Completing the square for H₄³⁺ as an evenly spaced chain

Nuclei 1–4, each of charge 1, are fixed on the z axis at 0, 0.8, 1.6 and 2.4. An electron in ℝ³, at distances r₁, …, r₄ from them, has H = −½Δ − 1/r₁ − 1/r₂ − 1/r₃ − 1/r₄ in atomic units. We bound its ground energy E from below by an inequality that holds point by point.

Bounds are rounded outwards (lower ones down, upper ones up). Gaps, and the percentages of them closed, come from the printed numbers.

For any real vector field F, ‖∇ψ + Fψ‖² ≥ 0 shows that E is at least the infimum of W = V + ½div F − ½|F|², V being H's potential. With unit vectors uᵢ pointing away from the nuclei, div uᵢ = 2/rᵢ. So F = u₁ + u₂ + u₃ + u₄ cancels V exactly, but reaches |F| = 4 far away and proves only E ≥ −8.

The point group D∞h makes the sites within {1,4} and {2,3} equivalent. The distances are
site | to 1 | to 2 | to 3 | to 4
1 | 0 | 0.8 | 1.6 | 2.4
2 | 0.8 | 0 | 0.8 | 1.6

Keep those cusps but let F = Σ fᵢuᵢ weaken with tᵢ = rᵢ/(rᵢ + 1). Then V + ½div F = Σ [(fᵢ − Zᵢ)/rᵢ + ½uᵢ·∇fᵢ], Zᵢ being the charges. Tuning the coefficients, and then searching among round ones nearby, gives
f₁ = 1 − 0.5t₁ − 2t₁² − 0.5t₁t₂ − t₁t₃ + t₁t₄,
f₂ = 1 − 2t₂ + t₂t₁ + 2t₂t₃ + t₂t₄,
and the others by symmetry. Far away every t is 1, so Σ fᵢ = 2×(−2) + 2×3 = 2 and W = −2. At some nearer points, in floating point, with W from the two rounded columns before it:
point | all tᵢ | all fᵢ | V + ½div F | ½F² | W
centroid | 0.55 0.29 0.29 0.55 | 0.20 0.90 0.90 0.20 | −2.790 | 0.000 | −2.790
midway 1–2 | 0.29 0.29 0.55 0.67 | 0.69 1.01 0.74 −0.40 | −2.475 | 0.218 | −2.693
1 beyond 1, seen from the centroid | 0.50 0.64 0.72 0.77 | 0.11 1.46 1.40 −0.97 | −1.081 | 2.018 | −3.099
1 beyond 2, seen from the centroid | 0.17 0.50 0.64 0.72 | 0.83 1.09 0.93 −0.88 | −1.328 | 1.943 | −3.271
At a nucleus W stays finite, but can depend on the direction of approach: −2.83 ± 0.04 at 1 and −3.19 ± 0.05 at 2. The lowest value that a search finds is −3.394, at the distances 0.99, 0.62, 1.0, 1.7 from the nuclei. Points prove nothing between them, so interval arithmetic covers space, up to symmetry, with about 2000 boxes, and proves W ≥ −3.4 in all of them and beyond. Hence E ≥ −3.4.

W is concave in the coefficients, so tuning them is a convex problem. The proved floors below come from unrounded coefficients, tuned with a penalty on their size and a margin far away to spare boxes; the last column is the optimum without those, on sample points and uncertified. If ten million boxes give no proof, the penalty is raised, and the table counts only the last try. Gaps are measured from the top of −3.25212 ≤ E ≤ −3.25136, which 20 Sturmian shells give in 0.3 s.
terms in fᵢ | coefficients | E ≥ | gap/(−E) | boxes | time | optimum
tᵢ | 2 | −4.06 | 25% | 800 | 0.3 s | −4.04
up to tᵢ² | 4 | −3.57 | 9.8% | 2000 | 0.6 s | −3.56
up to tᵢ⁴ | 8 | −3.48 | 7.0% | 40000 | 0.7 s | −3.47
up to tᵢ², tᵢtⱼ | 10 | −3.291 | 1.2% | 30000 | 0.9 s | −3.287
up to tᵢ³, tᵢtⱼ | 12 | −3.267 | 0.48% | 30000 | 1.2 s | −3.266
up to tᵢ⁴, tᵢtⱼ, tᵢ²tⱼ, tᵢtⱼ² | 26 | −3.2572 | 0.18% | 100000 | 2.3 s | −3.2537

From the optimum −3.56, two more powers of tᵢ close 29% of the gap, and the products tᵢtⱼ instead close 88%. Leaving out one product and its symmetric partners lowers the optimum −3.287 to −3.350 for t₂t₃ (0.8 apart), −3.337 for t₁t₃ (1.6 apart), −3.327 for t₁t₂ (0.8 apart) and −3.295 for t₁t₄ (2.4 apart).